Raising a lower bound for paired electrons, a few operators at a time: 6 electrons in 5 orbitals of oxamide with its C2–C4 bond stretched to 3.80 Å

Oxamide (C₂H₄N₂O₂, SMILES NC(=O)C(N)=O, with its heavy atoms numbered from the left), with its C2–C4 bond stretched from 1.54 to 3.80 Å. It lies in the xy plane. Bond lengths in Å: N1–C2 1.34; C2–O3 1.21. We keep 6 electrons in 5 localized RHF/6-31G* orbitals, and freeze the other 40. Filled in the mean field: 1 = σ(C2–O3), 2 = πz(C2–O3), 3 = p(O3). Empty: 4 = πz*(N1–C2–O3), 5 = σ*(C2–O3).

We keep only the states in which every orbital is empty or holds a pair (seniority zero), so that each orbital is a pseudospin. Let b_p remove the pair from orbital p, and n_p = b_p†b_p. Operators on different orbitals commute, b_p b_p = 0 and b_p b_p† = 1 − n_p. Then H = Σ ε_p n_p + Σ_(p<q) [V_pq n_p n_q + K_pq (b_p†b_q + b_q†b_p)], where ε is the energy of a pair, V the repulsion of two pairs and K the exchange integral. It is defined by these rounded values, in millihartree, and any others are zero.
ε1 = −8235, ε2 = −6489, ε3 = −6324, ε4 = −4377, ε5 = −4794
V12 = 2477, V13 = 2394, V14 = 2095, V15 = 2698, V23 = 2285, V24 = 1664, V25 = 2296, V34 = 1666, V35 = 2204, V45 = 2064
K12 = 82, K13 = 75, K14 = 24, K15 = 164, K23 = 28, K24 = 114, K25 = 33, K34 = 9, K35 = 34, K45 = 39

E₀ is the lowest energy of this H for 3 pairs. Leaving out states can only raise the energy, so a lower bound for this H is not one for the whole active space. ⟨H⟩ is linear in the moments, the expectation values of normal-ordered products. As H is real, we can take the state to be real, so that a product and its adjoint have the same moment. Minimizing ⟨H⟩ over all values of the moments that meet a chosen set of necessary conditions is a semidefinite program, and gives a lower bound (the moment or sum-of-squares hierarchy, or bootstrap).

The conditions that we impose are:
- Products of occupations have the moments of some probability distribution over determinants with 3 pairs. Any other moment has the box bounds ±0.5.
- The square O†O has ⟨O†O⟩ ≥ 0 for every real combination O of the operators in a chosen basis, so that their moment matrix ⟨A†B⟩ is positive semidefinite. The basis can hold products of b, b† and n on up to two orbitals. The matrix has a block for each change in the number of pairs: b (with nb), b† (with nb†), b†b (with 1, n and nn), bb and b†b†. A moment enters the program when it first appears in H or in a condition, so a larger basis can bring new unknowns. So we test a candidate on the known part of its matrix, leaving out the operators whose products with it are new moments.

This H is small enough to diagonalize, so we do that first. To make a trial state, we take the main kets of the exact lowest state, and optimize and round their amplitudes. This trial state, which we don't normalize, gives an upper bound. Its kets list the orbitals that hold a pair.
ψ = 200|1 2 3⟩ − 20|1 3 4⟩ − 11|2 3 5⟩ − 3|1 2 5⟩ − 3|1 3 5⟩ + |3 4 5⟩
Its energy is U ≈ −13913.074, and its correlation energy, counted from its first ket, is 21. The orbitals hold 1.99, 1.98, 2.00, 0.02 and 0.01 electrons. By the gap we mean U minus the lower bound, and by a gain or loss a rise or fall of the lower bound. We also use E₀ to judge our progress and decide when to stop.

We start with an empty basis. The bound is then −14494.

At each step we look for single operators or small groups that would rule out the current minimizer, and shortlist them, mainly by cheap estimates that use ψ. We try each candidate by solving again, and keep the one that raises the bound most per operator. Those that we show or work through are picked afterwards: the winner, and a sample that favours large gains and violations. Choices are made before rounding, and ties or very near ties are broken arbitrarily. Gains, losses and computed bounds follow from the rounded gaps, so a very small gain or loss shows as zero. Moments, matrix entries, weights and other diagnostics are each rounded from unrounded values, so they can disagree in the last digits, or show as zero when small. Numbers are computed in floating point unless they are called proved. Proved bounds are rounded outwards, and the windows between them come from the printed numbers, as do percentages. By the minimizer we mean the optimal moments, taken near their analytic centre if they aren't unique.

The dual solution is a certificate: it writes ⟨H⟩ as the bound plus nonnegative terms, such as weighted squares. A term's slack is its value in ψ, so the slacks add up to the gap and show where the bound, or ψ, falls short. In a tight certificate, an operator's square can therefore have a large weight only if the operator nearly annihilates ψ. A certificate's split into squares isn't unique, so squares that we quote in different places can come from different splits.

Step 1. The gap is 581. We try 22 candidates, and show 11.
(a) The minimizer has ⟨b1†b2⟩ = −0.5 (0.00 in ψ; coefficient 164 in ⟨H⟩, counting every term with this moment), ⟨b2†b5⟩ = −0.5 (−0.01 in ψ; coefficient 66 in ⟨H⟩), ⟨b1†b5⟩ = −0.5 (−0.05 in ψ; coefficient 328 in ⟨H⟩), ⟨n1⟩ = 1, ⟨n2⟩ = 1 and ⟨n5⟩ = 0. For O = b1† + b2† + 0.6 b5†,
⟨O†O⟩ = [1 − ⟨n1⟩] + [1 − ⟨n2⟩] + 0.36[1 − ⟨n5⟩] + 2⟨b1†b2⟩ + 1.2⟨b1†b5⟩ + 1.2⟨b2†b5⟩ = 0.00 + 0.00 + 0.36 − 1.00 − 0.60 − 0.60 = −1.84, against 0.29 in ψ.
Adding b1†, b2† and b5† would constrain ⟨b1†b5⟩, ⟨b1†b2⟩ and ⟨b2†b5⟩, whose box-bound terms have slack 146 + 82 + 32 = 260. They gain 267.
(b) The minimizer has ⟨n1n5⟩ = 0. For O = n5b1† + 0.4 b5†,
⟨O†O⟩ = [⟨n5⟩ − ⟨n1n5⟩] + 0.16[1 − ⟨n5⟩] + 0.8⟨b1†b5⟩ = 0.00 + 0.16 − 0.40 = −0.24, against 0.12 in ψ.
Adding b5† and n5b1† would constrain ⟨b1†b5⟩, whose box-bound term has slack 146. They gain 155.
Gains from other candidates: the constant and b1†b5 → 155; the constant, b1†b5 and b2†b1 → 237; n1 and b1†b5 → 155; b1, b4 and b5 → 212; b2, b4 and b5 → 173; b1†, b2† and b3† → 185; b1†, b2† and b4† → 208; b1† and n1b3† → 75; b1† and n1b5† → 153.
We keep b1†, b2† and b5†. To see why b1† and b5† go together, note that b1†|2 3 5⟩ = b5†|1 2 3⟩. These kets have amplitudes −11 and 200 in ψ, so they cancel in b1† + 0.055 b5†. Its square averages to less than 0.000001 in ψ, against 0.0030 for b1† alone. The new certificate has b5† in the square of b1† + 0.2 b2† + 0.07 b5†, with weight 2191, and its cross terms with b5† supply all of the coefficient 328 of ⟨b1†b5⟩ in ⟨H⟩.

Step 2. The gap is 314. We try 22 candidates, and show 10.
Terms with most slack, taking at most one from each block: 228(0.5 + ⟨b2†b4⟩) has 91; 150(0.5 + ⟨b1†b3⟩) has 75.
(a) The minimizer has ⟨b2†b3⟩ = −0.5 (0.00 in ψ; coefficient 56 in ⟨H⟩), ⟨b3†b4⟩ = −0.5 (0.00 in ψ; coefficient 18 in ⟨H⟩), ⟨b2†b4⟩ = −0.5 (−0.10 in ψ; coefficient 228 in ⟨H⟩), ⟨n2⟩ = 1.00, ⟨n3⟩ = 1 and ⟨n4⟩ = 0.01. For O = b2† + b3† + 0.6 b4†,
⟨O†O⟩ = [1 − ⟨n2⟩] + [1 − ⟨n3⟩] + 0.36[1 − ⟨n4⟩] + 2⟨b2†b3⟩ + 1.2⟨b2†b4⟩ + 1.2⟨b3†b4⟩ = 0.00 + 0.00 + 0.36 − 1.00 − 0.60 − 0.60 = −1.84, against 0.25 in ψ.
Adding b3† and b4† would constrain ⟨b2†b4⟩, ⟨b1†b3⟩, ⟨b4†b5⟩, ⟨b3†b5⟩ and 3 more, whose box-bound terms have slack 91 + 75 + 39 + 33 + 61 = 299. They gain 276, and separately they gain 136 and 131.
(b) The minimizer has ⟨b4†b5⟩ = −0.5 (0.00 in ψ; coefficient 78 in ⟨H⟩), ⟨n5⟩ = 0 and ⟨n4n5⟩ = 0. For O = n4 + b4†b5,
⟨O†O⟩ = ⟨n4⟩ + [⟨n5⟩ − ⟨n4n5⟩] + 2⟨b4†b5⟩ = 0.01 + 0.00 − 1.00 = −0.99, against 0.02 in ψ.
Adding n4 and b4†b5 would constrain ⟨b4†b5⟩, whose box-bound term has slack 39. They gain 39.
(c) The minimizer has ⟨n2n4⟩ = 0.00. For O = b2†b4 + 0.4 n2,
⟨O†O⟩ = [⟨n4⟩ − ⟨n2n4⟩] + 0.16⟨n2⟩ + 0.8⟨b2†b4⟩ = 0.01 + 0.16 − 0.40 = −0.23, against 0.089 in ψ.
Adding n2 and b2†b4 would constrain ⟨b2†b4⟩, whose box-bound term has slack 91. They gain 97.
Gains from other candidates: the constant and b2†b4 → 96; the constant, b2†b4 and b4†b5 → 135; b2, b4 and b5 → 131; b3† → 136; b4† → 131; n1b4† → 22; n4b5† and n5b4† → 39.
We keep b3† and b4†. Note that b2†|1 3 4⟩ = b4†|1 2 3⟩. These kets have amplitudes −20 and 200 in ψ, so they cancel in b2† + 0.1 b4†. Its square averages to 0.00023 in ψ, against 0.010 for b2† alone. The new certificate has b4† in the square of b2† + 0.21 b1† + 0.1 b4† + 0.08 b3† + …, with weight 1110, and its cross terms with b4† supply all of the coefficient 228 of ⟨b2†b4⟩ in ⟨H⟩.

Step 3. The gap is 38.0. We try 22 candidates, and show 9.
Terms with most slack: 69(0.5 + ⟨b4†b5⟩) has 35.
(a) The minimizer has ⟨b4†b5⟩ = −0.5 (0.00 in ψ; coefficient 78 in ⟨H⟩), ⟨n4⟩ = 0.01, ⟨n5⟩ = 0 and ⟨n4n5⟩ = 0. For O = b4†b5 + b5†b4 + 0.7,
⟨O†O⟩ = [⟨n5⟩ − ⟨n4n5⟩] + [⟨n4⟩ − ⟨n4n5⟩] + 0.49 + 2.8⟨b4†b5⟩ = 0.00 + 0.01 + 0.49 − 1.40 = −0.90, against 0.51 in ψ.
Adding the constant, b4†b5 and b5†b4 would constrain ⟨b4†b5⟩, whose box-bound term has slack 34.5. They gain 32.9.
(b) For O = n5b4† + 0.4 b5†,
⟨O†O⟩ = [⟨n5⟩ − ⟨n4n5⟩] + 0.16[1 − ⟨n5⟩] + 0.8⟨b4†b5⟩ = 0.00 + 0.16 − 0.40 = −0.24, against 0.16 in ψ.
Adding n5b4† would bring in the new moments ⟨n5b1†b4⟩, ⟨n5b2†b4⟩ and ⟨n5b3†b4⟩, and constrain ⟨b4†b5⟩, whose box-bound term has slack 34.5. It gains 32.8.
(c) For O = b4 + b5,
⟨O†O⟩ = ⟨n4⟩ + ⟨n5⟩ + 2⟨b4†b5⟩ = 0.01 + 0.00 − 1.00 = −0.99, against 0.02 in ψ.
Adding b4 and b5 would constrain ⟨b4†b5⟩, whose box-bound term has slack 34.5. They gain 34.4.
Gains from other candidates: the constant, n4 and b4†b5 → 34.4; the constant and b4†b5 → 32.8; the constant, b5†b4 and n5 → 34.4; n4 and b4†b5 → 34.4; b5†b4 and n5 → 34.4; n4b5† and n5b4† → 34.4.
We keep n5b4†. The new certificate has n5b4† in the square of n5b4† + 0.05 b5†, with weight 727, and its cross terms with n5b4† supply 69 of the coefficient 78 of ⟨b4†b5⟩ in ⟨H⟩.

If a square averages to −v at the minimizer, forcing it up to zero should raise the bound by about kv²/2, where k is its stiffness. A new operator often gains more than that, since it allows other squares too. One extra solve gives the stiffness of every square: 1/k = gᵀ(∇²Φ)⁻¹g, where g is the gradient of that average with respect to the independent moments, and Φ = −μ Σ log det is the interior-point solver's barrier, summed over the blocks and scalar inequalities, at the central path's point with μ = gap/200. These estimates can be a poor guide, so we leave them out at steps where box bounds account for much of the gap, and out of a step's table, or its set of worked examples, if that has an estimate far above the gap.

Step 4. The gap is 5.24. We try 22 candidates, and show 7.
The off-diagonal moments that lower the minimizer's energy most, relative to ψ, are ⟨b1†b5⟩ = −0.068 (−0.055 in ψ; coefficient 328 in ⟨H⟩), ⟨b4†b5⟩ = −0.05 (0.00 in ψ; coefficient 78 in ⟨H⟩) and ⟨b3†b5⟩ = −0.027 (−0.015 in ψ; coefficient 68 in ⟨H⟩).
The minimizer has ⟨n5b1†b4⟩ = 0.0032 (−0.0001 in ψ; coefficient 0 in ⟨H⟩), ⟨n1n5⟩ = 0.0022 and ⟨n4n5⟩ = 0. For O = b4b5 − 0.7 b1b5,
⟨O†O⟩ = ⟨n4n5⟩ + 0.49⟨n1n5⟩ − 1.4⟨n5b1†b4⟩ = 0.0000 + 0.0011 − 0.0045 = −0.0034, against 0.00035 in ψ.
Adding b1b5 and b4b5 would give the enlarged matrix the lowest eigenvalue −0.0023, whose eigenvector's square has stiffness 410000, which suggests a gain of 1.1. They gain 1.63.
Other candidates:
add | lowest eigenvector of the enlarged matrix | eigenvalue −v | eigenvector's square in ψ | k | kv²/2 | gain
b1†b5, b4†b5 | 0.8 b1†b5 − 0.6 b4†b5 | −0.0023 | 0.0032 | 190000 | 0.50 | 0.36
n4, b4†b5 | 0.7 b4†b5 + 0.7 n4 | −0.040 | 0.0077 | 1600 | 1.3 | 1.60
b5†b4, n5 | 0.7 n5 + 0.7 b5†b4 | −0.040 | 0.0077 | 1600 | 1.3 | 1.60
b4, b5 | 0.7 b5 + 0.7 b4 | −0.040 | 0.0078 | 1600 | 1.3 | 1.60
n5b2† | 0.8 b2† − 0.5 n5b2† + 0.09 b4† + … | −0.0012 | 0.00004 | 160000 | 0.12 | 0.05
n4b5† | 0.7 n5b4† + 0.7 n4b5† + 0.03 b4† + 0.03 b5† | −0.041 | 0.010 | 1300 | 1.1 | 1.60
We keep n4b5†.

Step 5. The gap is 3.64. We try 22 candidates, and show 9.
Terms with most slack: the square of n5b4† + 0.1 b1† + 0.07 b2† + 0.05 b3† + … with weight 722 has 2.6.
(a) The minimizer has ⟨n4⟩ = 0.016 (0.010 in ψ) and ⟨b1†b5⟩ = −0.069 (−0.055 in ψ; coefficient 328 in ⟨H⟩). For A = b1†b4† and B = b4†b5†,
⟨A†A⟩ = 1 − ⟨n1⟩ − ⟨n4⟩ + ⟨n1n4⟩ = 0
⟨A†B⟩ = ⟨b1†b5⟩ − ⟨n4b1†b5⟩ = −0.068, ⟨B†B⟩ = 1 − ⟨n4⟩ − ⟨n5⟩ + ⟨n4n5⟩ = 0.98
So O = A + 0.07B has ⟨O†O⟩ = −0.0047, against 0.00022 in ψ.
Adding b1†b4† and b4†b5† would give eigenvalue −0.0046 and stiffness 250000, so we expect 2.6. They gain 2.29.
(b) The minimizer has ⟨n5⟩ = 0.0000 (0.0035 in ψ), ⟨b1†b5⟩ = −0.069 (−0.055 in ψ; coefficient 328 in ⟨H⟩) and ⟨n1n5⟩ = 0.0000. For O = n5b1† + 0.07 b5†,
⟨O†O⟩ = [⟨n5⟩ − ⟨n1n5⟩] + 0.0049[1 − ⟨n5⟩] + 0.14⟨b1†b5⟩ = 0.0000 + 0.0049 − 0.0097 = −0.0048, against 0.00023 in ψ.
Adding n5b1† would bring in the new moments ⟨n5b1†b2⟩ and ⟨n5b1†b3⟩, and give eigenvalue −0.0076 and stiffness 93000, so we expect 2.7. It gains 2.31.
Gains from other candidates: the constant and b1†b5 → 2.31; the constant and b3†b5 → 0.22; b4†b1 and b4†b5 → 2.20; b4†b3 and b4†b5 → 0.19; b1, b2 and b5 → 2.48; b1, b3 and b5 → 2.56; n4b1† → 2.29.
We keep n5b1†. Note that n5b1†|2 3 5⟩ = b5†|1 2 3⟩. These kets have amplitudes −11 and 200 in ψ, so they cancel in n5b1† + 0.055 b5†. Its square averages to less than 0.000001 in ψ, against 0.0030 for n5b1† alone. The new certificate has n5b1† in the square of n5b1† − 0.43 b1† + 0.03 b5† + …, with weight 5299, and its cross terms with n5b1† supply 318 of the coefficient 328 of ⟨b1†b5⟩ in ⟨H⟩.

Step 6. The gap is 1.325. We try 22 candidates, and show 9.
(a) The minimizer has ⟨n4⟩ = 0.0119 (0.0099 in ψ) and ⟨b3†b5⟩ = −0.029 (−0.015 in ψ; coefficient 68 in ⟨H⟩). For A = b3†, B = n4b3† and C = b5†,
⟨A†A⟩ = 1 − ⟨n3⟩ = 0.00085
⟨A†B⟩ = ⟨n4⟩ − ⟨n3n4⟩ = 0.00085, ⟨B†B⟩ = ⟨n4⟩ − ⟨n3n4⟩ = 0.0008
⟨A†C⟩ = ⟨b3†b5⟩ = −0.029, ⟨B†C⟩ = ⟨n4b3†b5⟩ = 0.000, ⟨C†C⟩ = 1 − ⟨n5⟩ = 1.00
So O = A − 0.6B + 0.03C has ⟨O†O⟩ = −0.00072, against 0.00023 in ψ.
Adding n4b3† would bring in the new moments ⟨n4b1†b3⟩, ⟨n4n5b1†b3⟩ and ⟨n4b2†b3⟩, and give eigenvalue −0.00050 and stiffness 1700000, so we expect 0.21. It gains 0.355.
(b) The minimizer has ⟨b4†b5⟩ = −0.006 (0.001 in ψ; coefficient 78 in ⟨H⟩). For A = n4, B = b4†b5 and C = b4†b2,
⟨A†A⟩ = ⟨n4⟩ = 0.012
⟨A†B⟩ = ⟨b4†b5⟩ = −0.0058, ⟨B†B⟩ = ⟨n5⟩ − ⟨n4n5⟩ = 0.003
⟨A†C⟩ = ⟨b2†b4⟩ = −0.101, ⟨B†C⟩ = ⟨b2†b5⟩ − ⟨n4b2†b5⟩ = −0.025, ⟨C†C⟩ = ⟨n2⟩ − ⟨n2n4⟩ = 0.99
So O = A + B + 0.1C has ⟨O†O⟩ = −0.012, against 0.0034 in ψ.
Adding b4†b2, n4 and b4†b5 would give eigenvalue −0.0064 and stiffness 100000, so we expect 2.0, except that a gain can't exceed the gap. They gain 0.431.
(c) The minimizer has ⟨n5⟩ = 0.0028 (0.0035 in ψ) and ⟨n5b1†b3⟩ = 0.0015 (0.0008 in ψ; coefficient 0 in ⟨H⟩). For A = b3†b5 and B = b1†b5,
⟨A†A⟩ = ⟨n5⟩ − ⟨n3n5⟩ = 0
⟨A†B⟩ = ⟨n5b1†b3⟩ = 0.0015, ⟨B†B⟩ = ⟨n5⟩ − ⟨n1n5⟩ = 0.0028
So O = A − 0.4B has ⟨O†O⟩ = −0.00075, against 0.000052 in ψ.
Adding b1†b5 and b3†b5 would give eigenvalue −0.00066 and stiffness 1200000, so we expect 0.26. They gain 0.163.
Gains from other candidates: b1†b3 and n1n5 → 0.329; b4†b1, n4 and b4†b5 → 0.369; b5†b2, b5†b4 and n5 → 0.431; b1, b4 and b5 → 0.395; b2, b4 and b5 → 0.433; n5b3† → 0.163.
We keep n4b3†. The new certificate has n4b3† in the square of n4b3† − 0.64 b3† + 0.002 b4† + …, with weight 2800, and its cross terms with n4b3† supply 11 of the coefficient 18 of ⟨b3†b4⟩ in ⟨H⟩.

Step 7. The gap is 0.970. We try 22 candidates, and show 11.
Terms with most slack: the square of b2† + 0.98 n5b4† + 0.53 n4b5† + 0.47 n4b3† + … with weight 63 has 0.54; 675⟨n1n3n5⟩ has 0.15.
(a) The minimizer has ⟨n4⟩ = 0.0111 (0.0099 in ψ) and ⟨b2†b5⟩ = −0.025 (−0.015 in ψ; coefficient 66 in ⟨H⟩). For A = b2†, B = n4b2† and C = b5†,
⟨A†A⟩ = 1 − ⟨n2⟩ = 0.01103
⟨A†B⟩ = ⟨n4⟩ − ⟨n2n4⟩ = 0.01103, ⟨B†B⟩ = ⟨n4⟩ − ⟨n2n4⟩ = 0.01103
⟨A†C⟩ = ⟨b2†b5⟩ = −0.025, ⟨B†C⟩ = ⟨n4b2†b5⟩ = 0.000, ⟨C†C⟩ = 1 − ⟨n5⟩ = 1.00
So O = A − B + 0.03C has ⟨O†O⟩ = −0.00060, against 0.00023 in ψ.
Adding n4b2† would bring in the new moments ⟨n4b1†b2⟩ and ⟨n4n5b1†b2⟩, and give eigenvalue −0.00040 and stiffness 2200000, so we expect 0.18. It gains 0.270.
(b) The minimizer has ⟨b4†b5⟩ = −0.006 (0.001 in ψ; coefficient 78 in ⟨H⟩). For A = b5†b4, B = n5 and C = b5†b2,
⟨A†A⟩ = ⟨n4⟩ − ⟨n4n5⟩ = 0.011
⟨A†B⟩ = ⟨b4†b5⟩ = −0.0059, ⟨B†B⟩ = ⟨n5⟩ = 0.003
⟨A†C⟩ = ⟨b2†b4⟩ − ⟨n5b2†b4⟩ = −0.101, ⟨B†C⟩ = ⟨b2†b5⟩ = −0.025, ⟨C†C⟩ = ⟨n2⟩ − ⟨n2n5⟩ = 0.99
So O = A + 0.9B + 0.1C has ⟨O†O⟩ = −0.012, against 0.0028 in ψ.
Adding b5†b2, b5†b4 and n5 would give eigenvalue −0.0068 and stiffness 110000, so we expect 2.5, except that a gain can't exceed the gap. They gain 0.477.
(c) The minimizer has ⟨n4⟩ = 0.0111 (0.0099 in ψ) and ⟨b2†b3⟩ = 0.0010 (0.0002 in ψ; coefficient 56 in ⟨H⟩). For A = b2†b4† and B = b3†b4†,
⟨A†A⟩ = 1 − ⟨n2⟩ − ⟨n4⟩ + ⟨n2n4⟩ = 0
⟨A†B⟩ = ⟨b2†b3⟩ − ⟨n4b2†b3⟩ = 0.00041, ⟨B†B⟩ = 1 − ⟨n3⟩ − ⟨n4⟩ + ⟨n3n4⟩ = 0.0003
So O = A − 0.7B has ⟨O†O⟩ = −0.00043, against 0.000020 in ψ.
Adding b2†b4† and b3†b4† would give eigenvalue −0.00030 and stiffness 6300000, so we expect 0.28. They gain 0.270.
Gains from other candidates: n2, b2†b5 and n2n4 → 0.132; b4†b2, n4 and b4†b5 → 0.477; b5†b1, b5†b4 and n5 → 0.300; b5†b2, n5 and n2n5 → 0.121; b2, b4 and b5 → 0.480; n5b1, n5b2 and n5b4 → 0.129; b1b5, b2b5 and b4b5 → 0.129; b2†b4† and b4†b5† → 0.270.
We keep n4b2†.

Step 8. The gap is 0.700. We try 22 candidates, and show 11.
(a) The minimizer has ⟨n5b1†b4⟩ = 0.00030 (−0.0001 in ψ; coefficient 0 in ⟨H⟩), ⟨n1n5⟩ = 0.0005, ⟨n2n5⟩ = 0.003, ⟨n4n5⟩ = 0, ⟨n5b1†b2⟩ = 0.0008 and ⟨n5b2†b4⟩ = −0.0002. For O = b4b5 − 0.6 b1b5 + 0.2 b2b5,
⟨O†O⟩ = ⟨n4n5⟩ + 0.36⟨n1n5⟩ + 0.04⟨n2n5⟩ − 1.2⟨n5b1†b4⟩ + 0.4⟨n5b2†b4⟩ − 0.24⟨n5b1†b2⟩ = 0.00000 + 0.00018 + 0.00012 − 0.00036 − 0.00008 − 0.00019 = −0.00033, against 0.00010 in ψ.
Adding b1b5, b2b5 and b4b5 gains 0.045.
(b) The minimizer has ⟨b4†b5⟩ = −0.0059 (0.001 in ψ; coefficient 78 in ⟨H⟩), ⟨n2⟩ = 0.99, ⟨n4⟩ = 0.011, ⟨n5⟩ = 0.003, ⟨b2†b4⟩ = −0.102 and ⟨b2†b5⟩ = −0.015. For O = b4 + 0.8 b5 + 0.1 b2,
⟨O†O⟩ = ⟨n4⟩ + 0.64⟨n5⟩ + 0.01⟨n2⟩ + 1.6⟨b4†b5⟩ + 0.2⟨b2†b4⟩ + 0.16⟨b2†b5⟩ = 0.0110 + 0.0019 + 0.0099 − 0.0094 − 0.0204 − 0.0024 = −0.0094, against 0.0022 in ψ.
Adding b2, b4 and b5 gains 0.468.
Gains from other candidates: n1, b1†b4 and n1n5 → 0.025; b4†b2, n4 and b4†b5 → 0.465; b5†b2, b5†b4 and n5 → 0.460; b5†b3, b5†b4 and n5 → 0.022; b1, b4 and b5 → 0.265; b3, b4 and b5 → 0.022; n4b2 and n4b5 → 0.012; n5b1, n5b2 and n5b4 → 0.045; b1b5 and b4b5 → 0.025.
We keep b2, b4 and b5. Note that b4|1 3 4⟩ = b2|1 2 3⟩. These kets have amplitudes −20 and 200 in ψ, so they cancel in b4 + 0.1 b2. Its square averages to less than 0.00001 in ψ, against 0.010 for b4 alone. The new certificate has b2 in the square of b4 + 0.19 b5 + 0.1 b2, with weight 182, and its cross terms with b2 supply 37 of the coefficient 228 of ⟨b2†b4⟩ in ⟨H⟩.

With 13 operators added, the bound is −13913.306 and the gap is 0.232. We stop here, because little is left to gain in this way.

Gains from completing one block: b†b → 0.090; b → 0.090; b† → 0.021; bb → 0.013; b†b† → 0.000.
Putting every allowed operator into the basis would leave a gap of 0.142.

For a proof in whole numbers, we take the conditions that we chose, and leave out operators or split blocks wherever that loses little. We then search for whole numbers near their sum-of-squares certificate for 20⟨H⟩, by lattice reduction and simulated annealing. Each Gram matrix Z below is given by its lower triangle. It is positive semidefinite, since in Gaussian elimination every pivot is positive, and so Σ Z_AB ⟨A†B⟩ ≥ 0.

b4: 3822
b5: 699 157
b2: 386 70 39
Pivots: 3822, 29, 0.004

n4b2†: 55043
n4b3†: 996 52508
b1†: 0 0 41710
b3†: −489 −36665 1500 36720
b2†: −36426 −507 1640 560 36417
n5b1†: 0 0 −1176 0 0 22020
b4†: 1882 152 480 28 12 0 196
b5†: −513 −580 2186 680 590 1094 25 192
n4b5†: 962 1147 0 −567 −449 0 56 −15 51
Pivots: 55043, 52490, 41710, 11063, 12239, 21987, 0.06, 0.17, 1.3

Subtract the averages of all these from 20⟨H⟩. For example, these coefficients of 20⟨H⟩ split as follows:
⟨b1†b2⟩: 3280 = 3280 (b†)
⟨b1†b3⟩: 3000 = 3000 (b†)
⟨b1†b5⟩: 6560 = 6560 (b†)
⟨b2†b4⟩: 4560 = 772 (b) + 3788 (b†)
⟨b2†b5⟩: 1320 = 140 (b) + 1180 (b†)
⟨b3†b5⟩: 1360 = 1360 (b†)
The part of the remainder that has only occupations is −115235 − 122990⟨n1⟩ − 93402⟨n2⟩ − 89760⟨n3⟩ − 52556⟨n4⟩ − 115513⟨n5⟩ + 49540⟨n1n2⟩ + 47880⟨n1n3⟩ + 41900⟨n1n4⟩ + 73628⟨n1n5⟩ + 45700⟨n2n3⟩ + 15471⟨n2n4⟩ + 45920⟨n2n5⟩ + 12498⟨n3n4⟩ + 44080⟨n3n5⟩ + 41301⟨n4n5⟩.
Its lowest values on determinants are −278267 on n1n2n3, −278263 on n1n3n4, −278210 on n2n3n5, −278052 on n1n2n5, −277910 on n1n3n5 and −277284 on n2n3n4.
Every other moment cancels.
So E₀ ≥ −278267/20. The computed bound was −13913.306, so this shorter proof gives up 0.044.

With the trial state, we have proved −13913.350 ≤ E₀ ≤ −13913.074, a window of 0.276, or 1.3% of ψ's correlation energy. Our earlier diagonalization gave E₀ ≈ −13913.216, so the lower bound is off by 0.134 and the upper by 0.142.